O(3) quantum rotors on the honeycomb lattice with second neighbours

Each site of the infinite honeycomb lattice with second neighbours (short bonds to first and long bonds to second neighbours) has a unit vector n with 3 components, whose squared angular momentum L² has levels l(l + 1). A site has 3 short bonds and 6 long bonds.
H = ½ Σ L_i² − (2/3) Σ_short n_i·n_j − (1/6) Σ_long n_i·n_j.
Bound the ground-state energy per site, e.

Bounds are rounded outwards (lower ones down, upper ones up). Gaps come from the printed bounds.

Write the coupling as −(3/2)n·γn, where the matrix γ has 2/9 on short bonds and 1/18 on long bonds. Then −1 ≤ γ ≤ 1, and dropping L² gives e ≥ −3/2. Next give each bond the share |γ_ij| of its ends' kinetic energy. Its ground state is rotation invariant, and there it is |γ_ij| times the pendulum L² − 3 cos θ, with cos θ = n_i·n_j, which is tridiagonal on the zonal harmonics C_l, since cos θ C_l = ((l + 1)C_(l+1) + l C_(l−1))/(2l + 1). Its off-diagonal entries are negative, so putting any positive numbers in place of the C_l bounds it by the least ratio of a row's value to its C_l. Successive ratios C_l/C_(l−1) = 0.365, 0.175, 0.113, 1, 1, … give at least −1.096. The shares add up to ½ per site, so e ≥ −0.548.

Completing a square gives L_i² ≥ div F_i − F_i² for any tangent field F_i. For a matrix B = b(γ), let F_i be the part of (Bn)_i tangent to the sphere, and s = n_i·(Bn)_i. Then L_i² ≥ 2(B_ii − s) + s² − (Bn)_i², and s² − 2s ≥ −1. What is left of H is a quadratic form in unit vectors, which its extreme eigenvalue bounds, so
e ≥ tr b − 1/2 − ½ max(b² + 3γ),
with the trace taken per site and the maximum over −1 ≤ γ ≤ 1. Closed walks, with steps u = 2/9 and v = 1/18, give tr γ² = 3u² + 6v² = 1/6, tr γ³ = 18u²v + 12v³ = 25/486, tr γ⁴ = 15u⁴ + 180u²v² + 90v⁴ ≈ 0.0649, tr γ⁵ = 240u⁴v + 1260u²v³ + 360v⁵ ≈ 0.0434 and tr γ⁶ = 93u⁶ + 3240u⁴v² + 9450u²v⁴ + 2040v⁶ ≈ 0.0401, while tr γ = 0.
b = 1.574 − 0.953γ has tr b = 1.574 and b² + 3γ = 2.477476 − 0.000044γ + 0.908209γ² ≤ 3.3858, so e ≥ −0.619.
b = 1.742 − 0.967γ − 0.514γ² has tr b ≈ 1.65633 and b² + 3γ = 3.034564 − 0.369028γ − 0.855687γ² + 0.994076γ³ + 0.264196γ⁴ ≤ 3.0682, so e ≥ −0.378.
b = 1.744 − 0.883γ − 0.41γ² − 0.241γ³ has tr b ≈ 1.66327 and b² + 3γ = 3.041536 − 0.079904γ − 0.650391γ² − 0.116548γ³ + 0.593706γ⁴ + 0.19762γ⁵ + 0.058081γ⁶ ≤ 3.0441, so e ≥ −0.359.
The spherical model's b = √(3 − 3γ) has tr b ≥ 1.6776 by Gauss quadrature, so e ≥ −0.323, which is the spin-wave energy less 1/2.

From above, independent rotors with |ψ|² = exp(κ cos θ) have ⟨cos θ⟩ = m(κ) = coth κ − 1/κ and energy ¼κm − (3/2)m². At κ = 2.6, m = 0.6265 and e ≤ −0.181. If |ψ|² is the distribution of the directions of correlated Gaussian vectors, the bound is only −0.132.

The table collects the lower bounds, by the degree of b. Gaps to −0.181 are relative to the best trial state's |e|, 0.181.
method | e ≥ | gap | seconds
single bonds | −0.548 | 203% | –
degree 1 | −0.619 | 242% | 0.006
degree 2 | −0.378 | 109% | 0.01
degree 3 | −0.359 | 98% | 0.009
degree 5 | −0.333 | 84% | 0.02
degree 8 | −0.325 | 80% | 0.07
square root | −0.323 | 78% | 0.2
So −0.323 ≤ e ≤ −0.181. Second-order perturbation theory gives −(3/2 × 4/9 + 3 × 1/36)/6 ≈ −0.125, above a trial state. Spin waves give −3/2 + 1.678 ≈ 0.18, above a trial state.

With N components, the coupling scaled as N(N − 1), and the better lower bound's gap relative to the size of the upper bound:
N | factor | e ≥ (bonds) | e ≥ (square root) | e ≤ | state | gap
2 | 1/3 | −0.190 | −0.141 | −0.070 | product | 101%
5 | 10/3 | −1.77 | −0.88 | −0.53 | product | 66%
9 | 12 | −6.22 | −2.76 | −2.06 | Gaussian | 34%
16 | 40 | −20.48 | −8.55 | −7.28 | Gaussian | 17%
32 | 496/3 | −83.84 | −33.77 | −31.17 | Gaussian | 8.3%